Which cubic operators a lower bound can do without

Example 1: silanethione with its Si–H4 bond stretched to 2.20 Å, in 6-31G

Silanethione (H₂SSi, SMILES S=[SiH2]), with its Si–H4 bond stretched from 1.45 to 2.20 Å. Its nuclei are fixed at these points, in Å:
S −0.005 1.056 0
Si −0.031 −0.923 0
H3 −1.226 −1.751 0
H4 1.743 −2.223 0
We keep 12 electrons in 20 localized RHF/6-31G orbitals, and freeze 20 core electrons. Filled in Hartree–Fock: 1 = s(S), 2 = p(S), 3 = σ(S–Si), 4 = πz(S–Si), 5 = σ(Si–H3), 6 = σ(Si–H4). Empty: 7 = σ*(S–Si), 8 = πz*(S–Si), 9 = σ*(Si–H3), 10 = σ*(Si–H4). Outer (empty, and beyond the valence shells): 11–14 = s, px, py, pz on S; 15–18 = s, px, py, pz on Si; 19 = s on H3; 20 = s on H4.

H is the Hamiltonian in these orbitals, defined by its integrals rounded to doubles, and E₀ is its lowest singlet energy, in this finite basis and not the continuum. Energies are in millihartree, measured from the Hartree–Fock energy, rounded to −687.43175 hartree. Hartree–Fock means the solution that our iterations reach, which need not be the lowest. Bounds are proved, rounding errors included, and other numbers are only computed. The bounds are rounded outwards, and the windows between them come from the printed numbers. A solve can stop short of its optimum, usually by under 0.1 millihartree, so two solves of the same program can differ slightly.

A lower bound L comes from a semidefinite program that writes H − L as a sum of squares, plus terms that vanish at this electron number and spin. The P, Q and G conditions supply the squares O†O in which O is a sum of terms a_p a_q (P), of terms a†_p a†_q (Q), or of terms a†_p a_q and a constant (G). The T2′ condition supplies (C + u)†(C + u) + (C + v)(C + v)†, whose three-body parts cancel. Here C is a sum of cubic terms a†_p a_q a_r, and u and v are sums of single annihilators. We use the doublet part of T2′, in which C has spin ½ and is a sum of terms E_pq a_r, where E_pq = a†_p↑ a_q↑ + a†_p↓ a_q↓. The dual program minimizes the energy over one- and two-electron density matrices that give the vanishing terms a zero mean and no allowed square a negative one. No real state need have these relaxed density matrices. A square's mean is a quadratic form in its coefficients, so each condition says that this form's matrix has no negative eigenvalue. To write it, we normal-order the terms with respect to Hartree–Fock, and count distinct products of spin-orbital operators as orthonormal.

An upper bound comes from a trial state, for which we try two or more choices of orbitals and starting point, suggested by a rough solve with T2′, and keep the most promising. Apart from the bound, we compute the state's second-order perturbation correction, from a random sample of its terms if there are too many to sum.

A selected-CI trial state of about 1 million determinants in localized orbitals gives E₀ ≤ −156.3, and second-order perturbation theory would lower its energy by 0.23. P, Q and G give E₀ ≥ −201.7, so the window between the bounds is 45.4 wide.

The whole T2′ matrix has rows for 20³ = 8000 index triples pqr. It gives E₀ ≥ −158.4, a window of 2.1. We now shrink it. Each round tries removing each of several sets of triples, solves again, and keeps the removal that loses least per triple. We stop after 11 rounds, or sooner if we have lost 40% of the whole matrix's gain or have fewer than four candidates.

The sets are built from these groups of orbitals. A group's change in occupation is the sum of |occupation − Hartree–Fock occupation| over its orbitals.
group | orbitals | change in occupation in the trial state
filled(S) | 1, 2 | 0.061
σ(S–Si) | 3, 7 | 0.075
πz(S–Si) | 4, 8 | 0.190
Si–H bonds | 5, 6, 9, 10 | 0.338
outer(heavy atoms) | 11–18 | 0.046
outer(H) | 19, 20 | 0.005

Two measures of a set come from the present certificate, before any new solve. Its weight is its share of the squared coefficients of all the cubic terms. Its deletion cost is the mean that the squares would have at the relaxed density matrices, where they now vanish, if we just deleted those terms.

We consider the sets of triples with at least k indices in a union of up to k groups, for k = 1, 2 or 3. A round's candidates are those that hold between 5% and 60% of the remaining triples, counting as one any that would remove the same triples. We measure them all, or a random 50 if there are more. If there are more than eight, we try the five with the lowest ratio of deletion cost to (triples removed)^1.5, and three others at random.

Round 1, with 8000 triples. We try 8 of the 43 candidates.
set | triples | weight | deletion cost
(a) all three indices in outer(heavy atoms) | 512 | 1.6% | 0.16
(b) at least two indices in outer(heavy atoms) | 2816 | 27% | 8.2
(c) at least one index in outer(H) | 2168 | 26% | 4.3
(d) all three indices in Si–H bonds ∪ outer(heavy atoms) | 1728 | 21% | 45.4
(e) all three indices in outer(heavy atoms) ∪ outer(H) | 1000 | 3.1% | 0.23
(f) at least two indices in outer(heavy atoms) ∪ outer(H) | 4000 | 46% | 9.8
(g) all three indices in filled(S) ∪ Si–H bonds ∪ outer(heavy atoms) | 2744 | 36% | 63.0
(h) all three indices in πz(S–Si) ∪ outer(heavy atoms) ∪ outer(H) | 1728 | 13% | 14.4
Losses (here and below, from the unrounded bounds), smallest first: (a) 0.08, (e) 0.12, (c) 3.0, (h) 4.1, (b) 4.5, (f) 5.6, (d) 8.5, (g) 17.9.
We remove (e), which leaves E₀ ≥ −158.5, a window of 2.2.

Round 2, with 7000 triples. We try 8 of the 41 candidates.
set | triples | weight | deletion cost
(a) at least two indices in outer(heavy atoms) | 1920 | 27% | 8.0
(b) at least one index in outer(H) | 1680 | 25% | 4.3
(c) at least two indices in filled(S) ∪ πz(S–Si) | 832 | 17% | 46.8
(d) at least two indices in filled(S) ∪ outer(heavy atoms) | 3104 | 39% | 27.4
(e) at least two indices in σ(S–Si) ∪ outer(heavy atoms) | 3104 | 36% | 29.0
(f) at least two indices in outer(heavy atoms) ∪ outer(H) | 3000 | 45% | 9.6
(g) all three indices in filled(S) ∪ πz(S–Si) ∪ outer(heavy atoms) | 1216 | 26% | 33.0
(h) all three indices in σ(S–Si) ∪ πz(S–Si) ∪ outer(heavy atoms) | 1216 | 18% | 30.3
Losses, smallest first: (b) 3.0, (a) 4.4, (f) 5.4, (g) 11.3, (h) 11.5, (c) 16.4, (d) 17.8, (e) 19.1.
We remove (b), which leaves E₀ ≥ −161.5, a window of 5.2.

Round 3, with 5320 triples. We try 8 of the 28 candidates.
set | triples | weight | deletion cost
(a) at least one index in filled(S) | 1736 | 30% | 43.0
(b) at least one index in Si–H bonds | 3088 | 59% | 46.1
(c) at least two indices in outer(heavy atoms) | 1920 | 39% | 8.6
(d) at least two indices in filled(S) ∪ Si–H bonds | 1512 | 35% | 54.2
(e) at least two indices in filled(S) ∪ outer(heavy atoms) | 2888 | 56% | 28.7
(f) at least two indices in σ(S–Si) ∪ outer(heavy atoms) | 2888 | 52% | 27.5
(g) at least two indices in πz(S–Si) ∪ outer(heavy atoms) | 2888 | 52% | 37.5
(h) all three indices in σ(S–Si) ∪ πz(S–Si) ∪ Si–H bonds | 512 | 32% | 54.3
Losses, smallest first: (c) 4.5, (e) 17.7, (f) 18.8, (a) 20.5, (g) 20.9, (h) 22.1, (d) 25.1, (b) 31.0.
We remove (c), which leaves E₀ ≥ −166.0, a window of 9.7.

Round 4, with 3400 triples. We try 8 of the 31 candidates.
set | triples | weight | deletion cost
(a) at least one index in filled(S) | 1352 | 37% | 36.5
(b) at least one index in σ(S–Si) | 1352 | 38% | 30.0
(c) at least one index in πz(S–Si) | 1352 | 32% | 33.8
(d) all three indices in σ(S–Si) ∪ Si–H bonds | 216 | 23% | 31.8
(e) at least two indices in σ(S–Si) ∪ outer(heavy atoms) | 968 | 27% | 16.5
(f) at least two indices in πz(S–Si) ∪ Si–H bonds | 1512 | 52% | 58.8
(g) at least two indices in Si–H bonds ∪ outer(heavy atoms) | 1888 | 45% | 39.7
(h) all three indices in filled(S) ∪ πz(S–Si) ∪ Si–H bonds | 512 | 38% | 48.5
Losses, smallest first: (d) 12.6, (e) 14.3, (h) 19.1, (c) 19.2, (a) 21.4, (g) 22.2, (b) 26.1, (f) 28.9.
We remove (g), which leaves E₀ ≥ −188.2, a window of 31.9.

Of the 43.3 that the whole matrix gains over P, Q and G, 88% of the triples keep 100%, 66% of the triples keep 93% and 19% of the triples keep 31%.

Example 2: nitryl chloride with its N–O4 bond stretched to 1.80 Å, in STO-3G

The definitions and methods carry over from above, with every symbol now referring to this example.

Nitryl chloride (ClNO₂, SMILES Cl[N+](=O)[O-], with its heavy atoms numbered from the left), with its N–O4 bond stretched from 1.16 to 1.80 Å. Its nuclei are fixed at these points, in Å:
Cl −0.045 1.323 0
N −0.148 −0.568 0
O3 −1.244 −0.96 0
O4 1.471 −1.354 0
We keep 24 electrons in 16 localized RHF/STO-3G orbitals, and freeze 16 core electrons. Filled in Hartree–Fock: 1 = s(Cl), 2 = pz(Cl), 3 = p(Cl), 4 = σ(Cl–N), 5 = sp(N), 6 = σ(N–O3), 7 = πz(N–O3), 8 = sp(O3), 9 = p(O3), 10 = s(O4), 11 = p(O4), 12 = pz(O4). Empty: 13 = σ*(Cl–N), 14 = σ*(N–O3), 15 = πz*(N–O3), 16 = p′(O4).

Energies are in millihartree, measured from the Hartree–Fock energy, rounded to −655.74874 hartree.

A selected-CI trial state of about 900,000 determinants in natural orbitals gives E₀ ≤ −245.0, and second-order perturbation theory would lower its energy by less than 0.01. P, Q and G give E₀ ≥ −314.7, so the window between the bounds is 69.7 wide.

The whole T2′ matrix has rows for 16³ = 4096 index triples pqr. It gives E₀ ≥ −257.2, a window of 12.2. We now shrink it.

We sort the orbitals into classes: c = 12, 15, 16 (most correlated, with an occupation in the trial state more than 0.3 from Hartree–Fock's); f = 1–11 (other filled); e = 13, 14 (other empty). A pattern such as e†ce stands for the terms a†_p a_q a_r with p in e, one of q and r in c and the other in e.

We consider the patterns with a class for every index.

Round 1, with 4096 triples.
set | triples | weight | deletion cost
c†ff | 363 | 0.6% | 20.8
f†cf | 726 | 26% | 63.8
f†ff | 1331 | 32% | 40.1
f†fe | 484 | 18% | 28.8
e†ff | 242 | 0.6% | 27.8
Losses (here and below, from the unrounded bounds), smallest first: c†ff 3.8, e†ff 4.6, f†ff 6.4, f†fe 7.0, f†cf 14.7.
We remove f†ff, which leaves E₀ ≥ −263.6, a window of 18.6.

Round 2, with 2765 triples.
set | triples | weight | deletion cost
c†cf | 198 | 1.4% | 9.5
c†ff | 363 | 0.3% | 5.1
f†cf | 726 | 43% | 47.3
f†fe | 484 | 27% | 21.5
e†ff | 242 | 0.4% | 8.7
Losses, smallest first: c†ff 3.0, e†ff 3.3, c†cf 5.5, f†fe 10.8, f†cf 16.2.
We remove c†ff, which leaves E₀ ≥ −266.6, a window of 21.6.

Round 3, with 2402 triples.
set | triples | weight | deletion cost
c†cf | 198 | 1.4% | 10.4
c†fe | 132 | 1.5% | 4.0
f†cf | 726 | 41% | 45.2
f†ce | 132 | 1.1% | 20.1
f†fe | 484 | 28% | 24.2
e†cf | 132 | 0.3% | 2.1
e†ff | 242 | 0.3% | 6.9
Losses, smallest first: c†fe 1.2, e†cf 1.4, e†ff 2.8, c†cf 6.3, f†ce 8.6, f†fe 11.9, f†cf 16.7.
We remove c†fe, which leaves E₀ ≥ −267.9, a window of 22.9.

Round 4, with 2270 triples.
set | triples | weight | deletion cost
c†cf | 198 | 1.4% | 10.5
f†cf | 726 | 45% | 46.1
f†ce | 132 | 1.0% | 17.0
f†fe | 484 | 26% | 19.1
e†cf | 132 | 0.3% | 2.2
e†ff | 242 | 0.3% | 7.2
Losses, smallest first: e†cf 1.5, e†ff 2.9, c†cf 6.6, f†ce 8.8, f†fe 11.6, f†cf 17.8.
We remove e†cf, which leaves E₀ ≥ −269.3, a window of 24.3.

Round 5, with 2138 triples.
set | triples | weight | deletion cost
c†cf | 198 | 1.5% | 10.5
f†cf | 726 | 45% | 43.7
f†ce | 132 | 1.0% | 15.9
f†fe | 484 | 27% | 19.4
e†ff | 242 | 0.2% | 4.4
Losses, smallest first: e†ff 2.5, c†cf 6.9, f†ce 9.1, f†fe 11.8, f†cf 17.6.
We remove e†ff, which leaves E₀ ≥ −271.8, a window of 26.8.

Round 6, with 1896 triples.
set | triples | weight | deletion cost
c†cf | 198 | 1.5% | 10.3
f†cc | 99 | 1.7% | 13.7
f†cf | 726 | 45% | 43.2
f†ce | 132 | 1.0% | 16.3
f†fe | 484 | 24% | 19.6
Losses, smallest first: c†cf 7.0, f†cc 8.1, f†ce 10.1, f†fe 11.8, f†cf 17.8.
We remove f†fe, which leaves E₀ ≥ −283.6, a window of 38.6.

Of the 57.5 that the whole matrix gains over P, Q and G, 68% of the triples keep 89% and 34% of the triples keep 54%.